Ground state of 6 logarithmic charges on the interval (0, 1) beside 2 fixed charges

6 classical unit charges move on the interval (0, 1), with the pair energy −ln|x − x′|. Each also has the energy U(x) = −2 ln|x| − 2 ln|x − 1|, from a charge 2 fixed at 0 and a charge 2 fixed at 1. Find the lowest energy E₀, and how close small clusters come to it from below.

Bounds are rounded outwards (lower ones down, upper ones up). Gaps come from the printed bounds.

With the order fixed, every term is convex, so the energy lies above its tangent plane and a stationary point is that sector's minimum. Following Stieltjes, let y = Π(x − x_i). The force on x_i from the other mobile charges is y″/(2y′), and must equal U′ = −2/x − 2/(x − 1). So (x² − x)y″ + (8x − 4)y′ vanishes at all 6 zeros of y, and is a multiple of y. The leading power fixes the factor as 78.

The operator acts as x ↦ 8x − 4, x² ↦ 18x² − 10x, x³ ↦ 30x³ − 18x², x⁴ ↦ 44x⁴ − 28x³, x⁵ ↦ 60x⁵ − 40x⁴, x⁶ ↦ 78x⁶ − 54x⁵. Matching powers from the top, each coefficient is the one before times −3, −20/17, −7/12, −3/10, −1/7, −2/39, so y is proportional to the shifted Jacobi polynomial 442x⁶ − 1326x⁵ + 1560x⁴ − 910x³ + 273x² − 39x + 2, with zeros at 0.112, 0.25, 0.413, 0.587, 0.75, 0.888.

The energy needs only symmetric functions. The discriminant Π(x_i − x_j)² is 2⁻⁴·3⁶·13⁻⁵·17⁻⁹, while |y(0)| = 13⁻¹·17⁻¹ and |y(1)| = 13⁻¹·17⁻¹. So
E₀ = 2 ln 2 − 3 ln 3 + 6.5 ln 13 + 8.5 ln 17,
which lies between 38.844941 and 38.844942.

Cluster bounds, for comparison. Averaging over all subsets of m charges, E is 30/(m(m − 1)) times the mean energy of a subset in the weaker field tU, with t = (m − 1)/5. The same equation gives a subset's minimum. The last column is the gap per pair, relative to the unit coupling.
m | t | polynomial | best positions | minimum | factor | lower bound | gap
2 | 1/5 | 13x² − 13x + 2 | 0.19, 0.81 | 1.975197 | 15 | 29.627 | 61%
3 | 2/5 | 62x³ − 93x² + 39x − 4 | 0.152, 0.5, 0.848 | 6.86054 | 5 | 34.302 | 30%
4 | 3/5 | 637x⁴ − 1274x³ + 858x² − 221x + 17 | 0.133, 0.365, 0.635, 0.867 | 14.61198 | 5/2 | 36.529 | 15%
5 | 4/5 | 2546x⁵ − 6365x⁴ + 5890x³ − 2470x² + 455x − 28 | 0.121, 0.294, 0.5, 0.706, 0.879 | 25.26565 | 3/2 | 37.898 | 6.3%